Moment hierarchy for the spin-1/2 XXZ model on the bond-decorated triangular lattice, Δ = 0.5

Spins 1/2 with Pauli matrices X, Y, Z sit on the infinite triangular lattice with an extra site on every bond. Its 2D cell has four sites (A, B1 to B3), and B1(1,−1) is B1 shifted by (1,−1) cells. Each cell's six bonds are equivalent, with J = 1: A–B1, A–B1(1,−1), A–B2, A–B2(0,1), A–B3, A–B3(−1,0).
H = Σ J (XᵢXⱼ + YᵢYⱼ + Δ ZᵢZⱼ) counts each bond once, with Δ = 0.5. Bound the ground-state energy per site, e.

Bounds and proved ranges are rounded outwards (lower ends down, upper ends up). Gaps and percentages come from the printed numbers.

Let t be the mean of ⟨XX + YY⟩ over the bonds and z that of ⟨ZZ⟩ over the bonds. Then e = 1.5 t + 0.75 z. Averaged over spin rotations about z, a bond has ⟨XX⟩ = ⟨YY⟩ = t/2. Squares give a first bound. Products are symmetrized, so that anticommuting strings cancel, and a string outside H is bounded by ±1.
Call A site 0 and B1, B2, B3, B2(0,1), B3(−1,0), B1(1,−1) sites 1 to 6, with T₁ = X₀X₁+X₀X₂+X₀X₃+X₀X₄+X₀X₅+X₀X₆+Y₀Y₁+Y₀Y₂+Y₀Y₃+Y₀Y₄+Y₀Y₅+Y₀Y₆ and T₂ = Z₀Z₁+Z₀Z₂+Z₀Z₃+Z₀Z₄+Z₀Z₅+Z₀Z₆. For V = 9.95 + T₁ + 0.57 T₂,
  0 ≤ V² = 99.0025 + 19.9 T₁ + 11.343 T₂ + T₁² + 1.14 T₁T₂ + 0.3249 T₂².
On average T₁ = 6t, T₂ = 6z, T₁² ≤ 72 − 12z, T₁T₂ = −6t and T₂² ≤ 36, so 112.56 t + 56.058 z ≥ −182.6989.
Multiplying by 0.01333 gives e ≥ −2.43538 + R, with the remainder R = −0.00043 t + 0.00275 z (rounded away from zero). Since t ≤ 2 and z ≥ −1, R ≥ −0.00361. So e ≥ −2.4390.

Any state bounds e from above. These repeat a unit along the given cell vectors, perhaps with commuting or disjoint gates on top, so that interval arithmetic can evaluate them on the infinite lattice.
optimized unit | repeated by | e ≤
four unentangled spins | (1,0) (0,1) | −1.5 + 10⁻⁶
four spins with 6 commuting gates exp(−iθSᶻSᶻ), one a bond, in local axes | (1,0) (0,1) | −1.7606
one 16-site cluster | (2,0) (0,2) | −1.6929
one 16-site cluster joined by four 4-site gates | (2,−2) (1,1) | −1.7663

The matrix ⟨P†Q⟩ over any list of operators is positive semidefinite in every state. A ground state averaged over symmetries keeps its energy, so entries can be equated under translations and 12 point operations, and many vanish or coincide by spin symmetries and time reversal. Optimizing over the remaining entries, or moments, is a semidefinite program, whose dual certificate is verified in interval arithmetic. Lists are centred on A and B1, with 1 included, and reach is the sum of an operator's sites' distances from the centre, in bonds. For example, with A, B1, B2, B3 as sites 0 to 3, the matrix's real part includes
P \ Q | X₀ | X₁ | X₂ | iZ₀Y₂ | iZ₀Y₃
X₀ | 1 | (1/2)t | (1/2)t | (1/2)t | (1/2)t
X₁ | (1/2)t | 1 | ⟨X₁X₂⟩ | 0 | 0
X₂ | (1/2)t | ⟨X₁X₂⟩ | 1 | −z | 0
iZ₀Y₂ | (1/2)t | 0 | −z | 1 | ⟨X₁X₂⟩
iZ₀Y₃ | (1/2)t | 0 | 0 | ⟨X₁X₂⟩ | 1

rung | operators added (how many at each centre) | moments | e ≥ | relative gap to −1.7663 | uncertified t, z | seconds
1 | X, Y, Z to reach 1 (21+9); H's own bond strings to reach 1 (18+6) | 10 | −1.9345 | 9.5% | −1.10, −0.37 | <0.1
2 | X, Y, Z to reach 3 (111+63); H's own bond strings to reach 5 (126+66) | 245 | −1.9345 | 9.5% | −1.10, −0.37 | 0.3
3 | other Pauli strings on bonds to reach 3 (72+72) | 322 | −1.8829 | 6.6% | −1.11, −0.28 | 0.4
4 | products of spins two steps apart to reach 2 (189+99) | 881 | −1.8034 | 2.1% | −1.10, −0.20 | 2
5 | three-spin products to reach 2 (405+27) | 1089 | −1.7990 | 1.9% | −1.10, −0.20 | 4
6 | X, Y, Z to reach 6 (327+339); H's own bond strings to reach 7 (180+180); other Pauli strings on bonds to reach 7 (360+360); three-spin products to reach 3 (567+297) | 4393 | −1.7844 | 1.0% | −1.09, −0.20 | 45
Three-spin products live on connected triples.

Starting from rung 5's −1.7990, each group of operators is either dropped or extended by one shell, and the extensions' gains were used to choose rung 6:
operators | e ≥ if dropped | next reach (how many) | moments | e ≥ if extended
X, Y, Z | −1.8118 | 4 (147+153) | 1402 | −1.7940
H's own bond strings | −1.8011 | 7 (180+180) | 1520 | −1.7974
other Pauli strings on bonds | −1.8026 | 5 (252+132) | 1491 | −1.7927
products of spins two steps apart | −1.8147 | 4 (513+387) | 2909 | −1.7919
three-spin products | −1.8034 | 3 (567+297) | 1262 | −1.7957
Dropping products of spins two steps apart costs most, 0.0157 or 48% of that rung's gap. Of the extensions that were run, that of products of spins two steps apart gains most, 0.0071 or 22% of that rung's gap. Adding other Pauli strings on bonds gained 0.0516 at first, but only 0.0036 of that is lost by dropping them now.

Rung 6 raises the −2.4390 worked out above to −1.7844, with a separate certificate that isn't printed. So −1.7844 ≤ e ≤ −1.7663, which is 0.2663 to 0.2844 below the unentangled state's −1.5. Quantum Monte Carlo on 896 sites at temperature 1/10 gives an uncertified −1.7739 ± 0.0005, 58% of the way from the lower bound to the upper. Minimizing and maximizing a mean under rung 5 and e ≤ −1.7663 bounds it too.
symmetry-averaged mean | rung 6, uncertified | best trial state | proved range
t | −1.089 | −1.075 | −1.110 to −1.044
z | −0.201 | −0.206 | −0.267 to −0.140
XX on A–A(1,0) (2 steps) | 0.374 | not run | 0.267 to 0.465
XX on A–B1(1,0) (3 steps) | −0.412 | not run | −0.507 to −0.295
XX on A–B1(−1,0) (3 steps) | −0.401 | not run | −0.501 to −0.286
XX on A–A(1,1) (4 steps) | 0.349 | not run | 0.131 to 0.519
XX on A–A(2,0) (4 steps) | 0.346 | not run | not run

At other values of Δ, rung 5 and a state with commuting gates, its repeating unit and angles chosen afresh for each row, give these bounds, beside the rung's uncertified means:
Δ | e ≥ | e ≤ | relative gap | t | z | XX on A–A(1,0)
−0.1 | −1.6411 | −1.6022 | 2.4% | −1.11 | −0.15 | 0.45
0.1 | −1.6890 | −1.6493 | 2.4% | −1.11 | −0.17 | 0.42
0.3 | −1.7417 | −1.7025 | 2.3% | −1.11 | −0.18 | 0.40
0.7 | −1.8610 | −1.8224 | 2.1% | −1.09 | −0.21 | 0.36
0.9 | −1.9282 | −1.8871 | 2.2% | −1.07 | −0.24 | 0.33
1.3 | −2.3152 | −2.2938 | 0.93% | −0.46 | −0.83 | 0.05